Ising model on the honeycomb lattice, with J₁, J₃, Y and h

The infinite honeycomb lattice consists of the integer points (x, y) with x − y not divisible by 3, with metric R² = x² + xy + y². Each site has a spin σ = ±1, and H = Σ J σᵢσⱼ + Σ Y σᵢσⱼσₖσₗ − Σ h σᵢ, counting each pair once, with couplings labelled by symmetry class. Y acts on every image of the 4-site cluster (1,0), (2,0), (0,1), (0,2) (3 per site).

class | R² | example | pairs per site
1 | 1 | (1,0) to (0,1) | 3/2
3 | 4 | (−1,0) to (1,0) | 3/2

Bound the ground-state energy per site, E₀, for (J₁, J₃, Y, h) = (3, 1, 1, 1), (5, −1, 1, 1), (10, −1, 1, 21), (4, 1, 1, 18) and (12, −2, 1, 12).

With spatial averages M = ⟨σ⟩, C = ⟨σᵢσⱼ⟩ and U = ⟨σᵢσⱼσₖσₗ⟩, the energy per site is E = (3/2)J₁C₁ + (3/2)J₃C₃ + 3YU − hM. An inequality that holds in every state of a small cluster can be averaged over all the cluster's symmetry images. That makes it a linear constraint on these moments in any configuration, periodic or not. Below, a, b, c, … are the values on a cluster's sites, in order, and brackets give the classes of their pairs. Each step adds a constraint that the last optimum violates, and minimizes E again. The steps were picked from a wider search, with the final certificate known.

For (3, 1, 1, 1), E = −M + (9/2)C₁ + (3/2)C₃ + 3U. Term by term, E ≥ −10 at the moments (M, C₁, C₃, U) = (1, −1, −1, −1).
On the pair a (1,0), b (0,1) [in class 1], L₁ = ⟨(1−a)(1−b)⟩ = 1 − 2M + C₁ ≥ 0. It was −2 at the last optimum; now linear programming gives E ≥ −9 at (0, −1, −1, −1).
On the 4-site cluster a (1,0), b (2,0), c (0,1), d (0,2), add these lines, whose means follow the arrows:
  ab + cd → 2C₁
  abcd → U
Over 2⁴ states the least sum is −1, so L₂ = 1 + 2C₁ + U ≥ 0. It was −2; now E ≥ −5 at (1/2, 0, −1, −1).
On (−1,0), (1,0) [in class 3], L₃ = ⟨(1−a)(1−b)⟩ = 1 − 2M + C₃ ≥ 0. It was −1; now E ≥ −9/2 at (0, 0, −1, −1).
On the sites of L₂, add:
  ac → C₁
  bd → C₃
  abcd → U
Over 2⁴ states the least sum is −1, so L₄ = 1 + C₁ + C₃ + U ≥ 0. It was −1; now E ≥ −7/2 at (1/2, 0, 0, −1).
On a (1,0), b (2,0), c (0,1), d (2,1), e (0,2), add:
  −(b + c) − 2(a + d + e) → −8M
  ab + ac → 2C₁
  2(be + cd) → 4C₃
  2de − 2bc → 0, in a further class 2, with R² = 3
  2(abcd + abce) → 4U
Over 2⁵ states the least sum is −6, so L₅ = 3 − 4M + C₁ + 2C₃ + 2U ≥ 0. It was −1; now E ≥ −10/3 at (1/3, −1/3, −1/3, −1/3).
The certificate is E + 10/3 = (5/3)L₂ + (1/6)L₃ + L₄ + (1/6)L₅, in which no term is negative. From above, a search of periodic cells suggests σ = −1 only at (2,0), (0,1), with periods (3,0), (0,3) (6-site √3×√3 cell). Per cell 6 of 9 and 6 of 9 pairs are antiparallel, which matches the optimum, so E₀ = −10/3.
Relative to the ordering energy (a uniformly random configuration’s energy minus this one’s), 10/3, the gap went 200%, 170%, 50%, 35%, 5.0%, 0, and dropping one constraint reopens it to 80% (L₂), 28% (L₄) or 5.0% (L₅). Dropping just L₃ costs nothing. For general couplings the multipliers are (6J₁ − 3J₃ − 6Y + h)/6 on L₂, (6J₁ + 6J₃ − 24Y + h)/6 on L₃, (3J₃ − h)/2 on L₄ and (12Y + h − 3J₁ − 3J₃)/6 on L₅. Varying h alone, the proof holds for 0 ≤ h ≤ 3.

For (5, −1, 1, 1), E = −M + (15/2)C₁ − (3/2)C₃ + 3U. With L₁ to L₅, E ≥ −6 at (0, −1, 1, 1).
On a (0,2), b (2,0), c (1,0), d (0,1) [bc, cd, da in class 1; ab in 3], one of a = b, b ≠ c, c ≠ d, d ≠ a must fail. Their failure rates obey (1 − C₃)/2 + 3(1 + C₁)/2 ≥ 1, or L₆ = 2 + 3C₁ − C₃ ≥ 0. It was −2; now E ≥ −16/3 at (1/3, −1/3, 1, −1/3).
On a (1,−1), b (−1,0), c (1,0), d (2,0), e (0,1), add:
  −2(a + c + d + e) → −8M
  5(ac + ce) + 2cd → 12C₁
  −6bc → −6C₃
  2(ad + ae + de) − 3(ab + be) → 0, in class 2
Over 2⁵ states the least sum is −10, so L₇ = 5 − 4M + 6C₁ − 3C₃ ≥ 0. It was −4/3; now E ≥ −5 at (1/2, 0, 1, −1).
The certificate is E + 5 = 3L₂ + (1/4)L₇ + (3/4)(1 − C₃). Take σ = −1 only where x + y ≡ 0 mod 2 (4-site cell). Per cell 4 of 6 and 0 of 6 pairs are antiparallel, and the moments are (0, −1/3, 1, −1/3), so E₀ = −5.
Relative to the ordering energy, 5, the gap went 20%, 6.7%, 0, and dropping one constraint reopens it to 53% (L₂) or 6.7% (L₇). The simpler choice of σ = −1 only where x − y ≡ 2 mod 3 (2-site cell) has moments (0, −1, −1, 1), so the certificate's nonzero terms are L₇ = 2 and 1 − C₃ = 2, and it lies (1/4)·2 + (3/4)·2 = 2 above the lower bound.

For (10, −1, 1, 21), E = −21M + 15C₁ − (3/2)C₃ + 3U. With L₁ to L₇, E ≥ −15 at (1/2, 0, 1, −1).
On the sites of L₂, add:
  −ac → −C₁
  −bd → −C₃
  abcd → U
Over 2⁴ states the least sum is −1, so L₈ = 1 − C₁ − C₃ + U ≥ 0. It was −1; now E ≥ −369/26 at (5/13, −3/13, 9/13, −7/13).
On the sites of L₅, add:
  −(b + c) − 2(a + d + e) → −8M
  2(bd + ce) + ab + ac → 6C₁
  2de − 2bc → 0, in class 2
  2(abcd + abce) → 4U
Over 2⁵ states the least sum is −6, so L₉ = 3 − 4M + 3C₁ + 2U ≥ 0. It was −4/13; now E ≥ −83/6 at (1/3, −1/3, 5/9, −1/3).
On a (1,−1), b (1,0), c (2,0), d (−1,1), e (0,1), f (0,2), add:
  −2(a + c + d + f) − 4(b + e) → −16M
  5(ab + bc + de + ef) − 2be → 18C₁
  −3(ad + cf) → −6C₃
  2(ac + df) − (ae + bd + bf + ce) → 0, in class 2
  3(abde + bcef) → 6U
Over 2⁶ states the least sum is −14, so L₁₀ = 7 − 8M + 9C₁ − 3C₃ + 3U ≥ 0. It was −4/3; now E ≥ −79/6 at (1/3, −1/3, 1/9, −1/3).
The certificate is E + 79/6 = (47/6)L₁ + (5/6)L₂ + (1/3)L₉ + (1/2)L₁₀. Take σ = −1 only where x − y ≡ 1, 5 mod 9 (6-site cell). Per cell 6 of 9 and 4 of 9 pairs are antiparallel, which matches the optimum, so E₀ = −79/6.
Relative to the ordering energy, 79/6, the gap went 14%, 7.8%, 5.1%, 0, and dropping one constraint reopens it to 25% (L₁), 2.5% (L₂), 1.2% (L₉) or 5.1% (L₁₀). As C₃ = 1/9 + (10/9)L₁ + (7/9)L₂ + (1/9)L₉ − (1/3)L₁₀, any configuration within ε of E₀ has 1/9 − (2/3)ε ≤ C₃ ≤ 1/9 + (14/15)ε.

For (4, 1, 1, 18), E = −18M + 6C₁ + (3/2)C₃ + 3U. With L₁ to L₁₀, E ≥ −111/10 at (3/5, 1/5, 1/5, −3/5).
On the regular hexagon a (1,0), b (2,0), c (0,1), d (2,1), e (0,2), f (1,2), add:
  abcd + abce + abdf + acef + bdef + cdef → 6U
Over 2⁶ states the least sum is −2, so L₁₁ = 1 + 3U ≥ 0. It was −4/5; now E ≥ −21/2 at (2/3, 1/3, 1/3, −1/3).
The certificate is E + 21/2 = (27/4)L₁ + (9/4)L₃ + (3/4)L₈ + (3/4)L₁₁. Take σ = −1 only at (1,0), with periods (3,0), (0,3) (6-site √3×√3 cell). Per cell 3 of 9 and 3 of 9 pairs are antiparallel, which matches the optimum, so E₀ = −21/2.
Relative to the ordering energy, 21/2, the gap went 5.7%, 0, and dropping one constraint reopens it to 29% (L₁), 14% (L₃), 9.5% (L₈) or 5.7% (L₁₁). For general couplings the multipliers are (3J₁ − 3J₃ + h)/4 on L₁, (3J₃ + h − 3J₁)/4 on L₃, (h − 3J₁ − 3J₃)/4 on L₈ and (3J₁ + 3J₃ + 12Y − h)/12 on L₁₁. Varying J₃ alone, the proof holds for −2 ≤ J₃ ≤ 2. Below −2 the structure is beaten by σ = +1 everywhere, with moments (1, 1, 1, 1). Above 2 it is beaten by σ = −1 only at (2,0), (0,1), with periods (3,0), (0,3) (6-site √3×√3 cell), with moments (1/3, −1/3, −1/3, −1/3).

For (12, −2, 1, 12), E = −12M + 18C₁ − 3C₃ + 3U. With L₁ to L₁₁, E ≥ −66/5 at (1/5, −3/5, 1/5, 1/5).
On a cluster of 13 sites, optimized weights (not listed), checked on all 2¹³ states, give L₁₂ = 21 − 18M + 29C₁ − 9C₃ + U ≥ 0. It was −8/5; now E ≥ −38/3 at (5/21, −11/21, 11/63, 1/21).
The certificate is E + 38/3 = 3L₁ + (8/3)L₂ + (1/3)L₁₂. Take σ = −1 only at (0,−4), (0,−1), (−4,0), (4,0), (8,0), (0,1), (2,1), (5,1), (1,3), (1,5), (0,7), (1,8), with periods (3,3), (−6,9) (30-site cell). Per cell 36 of 45 and 22 of 45 pairs are antiparallel, and the moments are (1/5, −3/5, 1/45, 1/5), so E₀ = −38/3.
Relative to the ordering energy, 38/3, the gap went 4.2%, 0, and dropping one constraint reopens it to 7.7% (L₁), 9.9% (L₂) or 4.2% (L₁₂). The simpler choice of σ = −1 only where x − y ≡ 2 mod 3 (2-site cell) has moments (0, −1, −1, 1), so the certificate's nonzero term is L₁₂ = 2, and it lies (1/3)·2 = 2/3 above the lower bound.

The searches whose results were kept took 2 s.